Two-photon Rabi model with a Stark term: bounds on ⟨σz⟩

A doublet (σz = ±1, σ₊ = σ₋† = |↑⟩⟨↓|) couples to an untruncated oscillator a. In units of a's quantum,
H = a†a + σz + 0.5σz a†a + 0.2(a² + a†²)(σ₊ + σ₋).
Enclose ⟨σz⟩ in the lowest of the states that H connects to |0,↓⟩ (no quanta).

Bounds are rounded outwards (lower ones down, upper ones up), and pivots are rounded down. Widths come from the printed numbers.

a²σ₊ annihilates |0,↓⟩, and a†²σ₊ and a†²σ₋ alternately generate |0,↓⟩, |2,↑⟩, |4,↓⟩, |6,↑⟩, |8,↓⟩, …. In this chain d(n) = ⟨n|H|n⟩ and β(n) = ⟨n−1|H|n⟩², counting sites from 0.
|4j,↓⟩: d(2j) = 4j − 1 − 0.5(4j) = 2j − 1, β(2j) = 0.04(4j)(4j−1).
|4j+2,↑⟩: d(2j+1) = (4j+2) + 1 + 0.5(4j+2) = 6j + 4, β(2j+1) = 0.04(4j+2)(4j+1).
Thus d = −1, 4, 1, 10, 3, 16, 5, 22, … and β = 0, 0.08, 0.48, 1.2, 2.24, 3.6, 5.28, 7.28, ….

The lowest state is a trial state for H + εσz, whose lowest level therefore obeys E(ε) ≤ E(0) + ε⟨σz⟩. So E(0) is needed from above, and E(±ε) from below. The state ψ = (50, −3, 1) has Σψ² = 2510 and Σdψ² = −2500 + 36 + 1 = −2463, and the links subtract 2(150√0.08 + 3√0.48) ≥ 89, so ⟨H⟩ ≤ (−2463 − 89)/2510 ≤ −1.0167. Its own value of σz, (−2500 + 9 − 1)/2510 ≈ −0.993, is no bound.

For ε = 0.05, d(2j) = 2j − 1.05 and d(2j+1) = 6j + 4.05. For any weight q > 0, a link can lower the energy by at most qψ(n)² + (β/q)ψ(n−1)², by a completed square. So H ≥ diag R, with R(n) = d(n) − q(n) − β(n+1)/q(n+1) and q(0) = 0. The weights q(2j) = 0.4(4j) and q(2j+1) = 1.25(4j+2) give
R(2j) = 2j − 1.05 − 0.4(4j) − 0.032(4j+1) = 0.272j − 1.082,
R(2j+1) = 6j + 4.05 − 1.25(4j+2) − 0.1(4j+3) = 0.6j + 1.25.
Beyond site 3, R(n) ≥ R(4) = −0.538 ≥ x = −1.0666, so there the pivots of H − x, eliminated inwards by p(n) = d(n) − x − β(n+1)/p(n+1), are at least q(n). From q(4) = 3.2, rounding down:
p(3): 11.1166 − 2.24/3.2 → 10.4166
p(2): 2.0166 − 1.2/10.4166 → 1.9013
p(1): 5.1166 − 0.48/1.9013 → 4.8641
p(0): 0.0166 − 0.08/4.8641 → 0.0001
All are positive, so E(0.05) ≥ −1.0666.

For ε = −0.05, d(2j) = 2j − 0.95 and d(2j+1) = 6j + 3.95. The same q gives R(2j) = 0.272j − 0.982 and R(2j+1) = 0.6j + 1.15. Beyond site 3, R(n) ≥ R(4) = −0.438 ≥ x = −0.9673, and from q(4) = 3.2:
p(3): 10.9173 − 2.24/3.2 → 10.2173
p(2): 2.0173 − 1.2/10.2173 → 1.8998
p(1): 4.9173 − 0.48/1.8998 → 4.6646
p(0): 0.0173 − 0.08/4.6646 → 0.0001
So E(−0.05) ≥ −0.9673.

Hence ⟨σz⟩ ≥ (−1.0666 + 1.0167)/0.05 = −0.998 and ⟨σz⟩ ≤ (−1.0167 + 0.9673)/0.05 = −0.988. With more digits in the energies:
last site kept | ε | lower | upper | width/range of σz
1 | ±0.1 | −1.004 | −0.982 | 0.011
1 | ±0.01 | −1.10 | −0.89 | 0.11
1 | ±0.001 | −2.01 | 0.02 | 1.0
3 | ±0.1 | −0.99329 | −0.99262 | 3.4e-4
3 | ±0.01 | −0.99335 | −0.99259 | 3.8e-4
3 | ±0.001 | −0.9965 | −0.9895 | 0.0035
6 | ±0.1 | −0.99326 | −0.99266 | 3.0e-4
6 | ±0.01 | −0.992999 | −0.992939 | 3.0e-5
6 | ±0.001 | −0.9929728 | −0.9929654 | 3.7e-6

The curvature −E″(0) ≈ 0.0059 adds about 0.0059|ε| to the width at small ε, while errors in the energies are divided by |ε|. From the row with last site 6 and ε = ±0.001, −0.9929728 ≤ ⟨σz⟩ ≤ −0.9929654.